A stack of five layers of electrons and holes

Fermions with the Coulomb interaction fill parallel planes, each with density 1/(πr_s²) and a neutralizing background in that plane, with no tunnelling. In Hartree units, we bound the ground-state energy per particle, ε, for d = 20, 40 and 80.

Layer | Height z | Charge | r_s | Flavours | Principal masses
1 | 0 | −1 | 80 | 2 | 1
2 | d | 1 | 40 | 4 | 1, 2
3 | 3d | −1 | 60 | 2 | 5, 45
4 | 5d | −1 | 80 | 2 | 0.5
5 | 6d | 1 | 30 | 2 | 1

Bounds on ε are rounded outwards (lower ones down, upper ones up). Gaps and the trial's gain come from the printed numbers.

A layer with ν flavours has kinetic energy at least t = 1/(ν m r_s²), and its Fermi sea has the exchange energy −8/(3π√ν r_s), with m the masses' geometric mean and exchange reduced by the ellipse. From above, each layer is independently a sea, a polarized sea or a crystal (a polarized determinant of Gaussians on a triangular lattice). Let x be its share of the particles.

Layer | Share x | t | Exchange | Best state | Kinetic | Potential
1 | 9/134 | 0.0000781 | −0.00750 | crystal | 0.000704 | −0.01325
2 | 36/134 | 0.000110 | −0.0105 | crystal | 0.00154 | −0.02602
3 | 16/134 | 0.00000926 | −0.00930 | crystal | 0.000316 | −0.01810
4 | 9/134 | 0.000156 | −0.00750 | crystal | 0.00102 | −0.01301
5 | 64/134 | 0.000556 | −0.0200 | crystal | 0.00308 | −0.03426
So Σxt = 0.00031 and ε ≤ −0.0252.

From below (Onsager, Lieb–Narnhofer), smear each charge of layer i, and its background, over a ball of radius Rᵢ, and let zᵢⱼ be the layers' distances. By Newton's theorem that can only lower repulsion, and leaves attraction alone if Rᵢ + Rⱼ ≤ zᵢⱼ. The smeared energy is positive, once the self-energies 3x/(5R) are added. A sheet's potential is −2πn|z|, so unsmearing the backgrounds costs xᵢ⟨|zᵢⱼ + h − h′| − zᵢⱼ⟩/r_s,j² for each ordered pair of layers, h and h′ being heights in their balls. Within a layer that's 18xR/(35r_s²). For hollow shells 3/5 and 18/35 become 1/2 and 2/3.

d = 20 | 1 | 2 | 3 | 4 | 5
R | 7.1 | 12.9 | 27.1 | 5.9 | 14.1
R/r_s | 0.089 | 0.32 | 0.45 | 0.074 | 0.47
self-energy | 0.00568 | 0.01250 | 0.00264 | 0.00683 | 0.02032
own background | 0.00004 | 0.00111 | 0.00046 | 0.00003 | 0.00385
Opposite charges about touch for 1–2 (7.1 + 12.9 ≤ 20), 2–3 (12.9 + 27.1 ≤ 40) and 4–5 (5.9 + 14.1 ≤ 20). No two layers' balls overlap. So ε ≥ 0.00031 − 0.04797 − 0.00549, which certifies −0.0532.

d = 40 | 1 | 2 | 3 | 4 | 5
R | 15.2 | 24.8 | 55.2 | 14.8 | 25.2
R/r_s | 0.19 | 0.62 | 0.92 | 0.19 | 0.84
self-energy | 0.00265 | 0.00650 | 0.00130 | 0.00272 | 0.01137
own background | 0.00008 | 0.00214 | 0.00094 | 0.00008 | 0.00688
Opposite charges about touch for 1–2 (15.2 + 24.8 ≤ 40), 2–3 (24.8 + 55.2 ≤ 80) and 4–5 (14.8 + 25.2 ≤ 40). No two layers' balls overlap. So ε ≥ 0.00031 − 0.02454 − 0.01012, which certifies −0.0344.

d = 80 | 1 | 2 | 3 | 4 | 5
R | 41 | 39 | 65 | 48 | 32
R/r_s | 0.51 | 0.98 | 1.1 | 0.60 | 1.1
self-energy | 0.00098 | 0.00413 | 0.00110 | 0.00084 | 0.00896
own background | 0.00022 | 0.00337 | 0.00111 | 0.00026 | 0.00873
Opposite charges about touch for 1–2 (41 + 39 ≤ 80) and 4–5 (48 + 32 ≤ 80). No two layers' balls overlap. So ε ≥ 0.00031 − 0.01601 − 0.01369, which certifies −0.0294.

ε ≥ | d = 20 | d = 40 | d = 80
equal shells | −0.0548 (R = 10) | −0.0348 (R = 20) | −0.0314 (R = 32)
unequal shells | −0.0468 | −0.0331 | −0.0302
unequal balls | −0.0532 | −0.0344 | −0.0294
best gap/0.0255, the trial's gain over Σxt | 85% | 31% | 16%